A moment hierarchy for spins 1 on a polyhedron of 4 triangles, 2 quadrilaterals and 12 hexagons

All 30 sites have spin s = 1. H = Σ J Sᵢ·Sⱼ over 46 bonds:
J = 1 on the path 1–2–…–30, 1–6, 1–8, 2–20, 3–17, 4–17, 5–14, 7–12, 9–21, 10–30, 11–30, 13–27, 15–25, 16–18, 19–24, 22–29, 23–26, 28–30
It has 2.1×10¹⁴ states and 8 site symmetries. Enclose its ground-state energy E₀.

Bounds are rounded outwards (lower ones down, upper ones up). Gaps and percentages come from the printed bounds.

Luttinger–Tisza. As a matrix, J + diag(μ) ⪰ 0 for μ = 2.98 on {1,2,5…9,12,15,19,22…27}, 2.07 on {3,4,10,11,16,18,28,29}, 3.01 on {13,14,20,21} and 1.64 on {17,30}. Then H + ½Σ μSᵢ² is a sum of squares, and E₀ ≥ −½Σ μ s(s+1) = −½(16×2.98×2 + 8×2.07×2 + 4×3.01×2 + 2×1.64×2) ≥ −79.560. With s² instead, unentangled states have ⟨H⟩ ≥ −39.780.

Or split H into solvable pieces and their symmetry images, and add up the minima. S(A) sums the spins on the sites A:
  S(1,7)·S(6,8) ≥ −2×(2 + 1) = −6; likewise S(23,25)·S(24,26)
  S₂·S(1,3,20) ≥ −1×(3 + 1) = −4 [8 images]
  0.5 S(3,4,17)² ≥ 0; likewise S(10,11,30)², S(16,17,18)² and S(28,29,30)²
  S₁₃·S₁₄ ≥ −1×(1 + 1) = −2; likewise S₂₀·S₂₁
Subtract the squares' s(s+1) terms, 6×2 = 12. So E₀ ≥ −2×6 − 8×4 − 2×2 − 12 = −60. Luttinger–Tisza's optimum would make S(1,7)·S(6,8) ≈ −7.9, below its minimum.

Singlets on 1–8, 2–3, 4–17, 5–14, 6–7, 9–10, 11–30, 12–13, 15–25, 16–18, 19–24, 20–21, 22–29, 23–26, 27–28 give E₀ ≤ −15×2 = −30.

Matrix-product states of spin 0 keeping 10, 30, 100 and 300 multiplets (70 s) certify E₀ ≤ −48.830, −50.285, −50.624 and −50.673. From below, minimize ⟨H⟩ over moments that obey ⟨O†O⟩ ≥ 0 for O in a growing span of operators, and two commutator conditions that any ground state meets. Quadratics are Sᵢ·Sⱼ, Sᵢ×Sⱼ and the symmetric traceless tensors SᵢᵃSⱼᵇ (also with i = j). Gaps are relative to the best trial energy, −50.673:
  the identity and the 30 spins, which is Luttinger–Tisza with the best μ (69 moments, <0.1 s): E₀ ≥ −79.301, gap 56%
  + quadratics on the 46 bonds (731 moments, 0.6 s): E₀ ≥ −53.020, gap 4.6%
  + ⟨[H, Sᵢ·Sⱼ×Sₖ]⟩ = 0 on connected sites, where it needs no new moments (731 moments, 0.7 s): no gain at this precision
  + ⟨[O†, [H, O]]⟩ ≥ 0 on bonds (739 moments, 1 s): no gain at this precision
So −1.7674 ≤ E₀/30 ≤ −1.6891. Entanglement gains at least −39.78 + 50.673 = 10.893, and the enclosure's width, 2.347, is 22% of that.

The quadratics gain 26.281 in reaching −53.020. That bound falls to −55.840 (11% of the gain lost) without Sᵢ·Sⱼ, falls to −70.404 (66% of the gain lost) without Sᵢ×Sⱼ and barely changes without the tensors.

Uncertified mean ⟨Sᵢ·Sⱼ⟩ in the last relaxation (trial state in brackets), for 68 of the 435 pairs:
  distance 1: −1.225 (−1.178) on 8 pairs like 1–2, −1.284 (−1.258) on 4 pairs like 1–6, −1.295 (−1.261) on 4 pairs like 1–8, −1.344 (−1.289) on 8 pairs like 2–3, −1.239 (−1.206) on 8 pairs like 2–20, −0.869 (−0.912) on 4 pairs like 3–4, −0.776 (−0.640) on 8 pairs like 3–17
  distance 2: 0.876 (0.782) on 8 pairs like 1–3
  distance 3: −0.760 (−0.719) on 8 pairs like 1–4
  distance 4: 0.700 (0.647) on 8 pairs like 1–11
The pieces' gap of 18% arises as the trial state's unrounded correlations give S(1,7)·S(6,8) ≈ −5.04 against −6, S₂·S(1,3,20) ≈ −3.67 against −4, 0.5 S(3,4,17)² ≈ 0.81 against 0 and S₁₃·S₁₄ ≈ −1.23 against −2.

With ⟨H⟩ at most the trial energy, quadratics and commutators certify that in any ground state ⟨Sᵢ·Sⱼ⟩, averaged over the 8 pairs like 3–17, is in [−1.135, −0.155], out of [−2, 1]. Likewise S(S+1) ≤ 86.9, so the total spin is at most 8.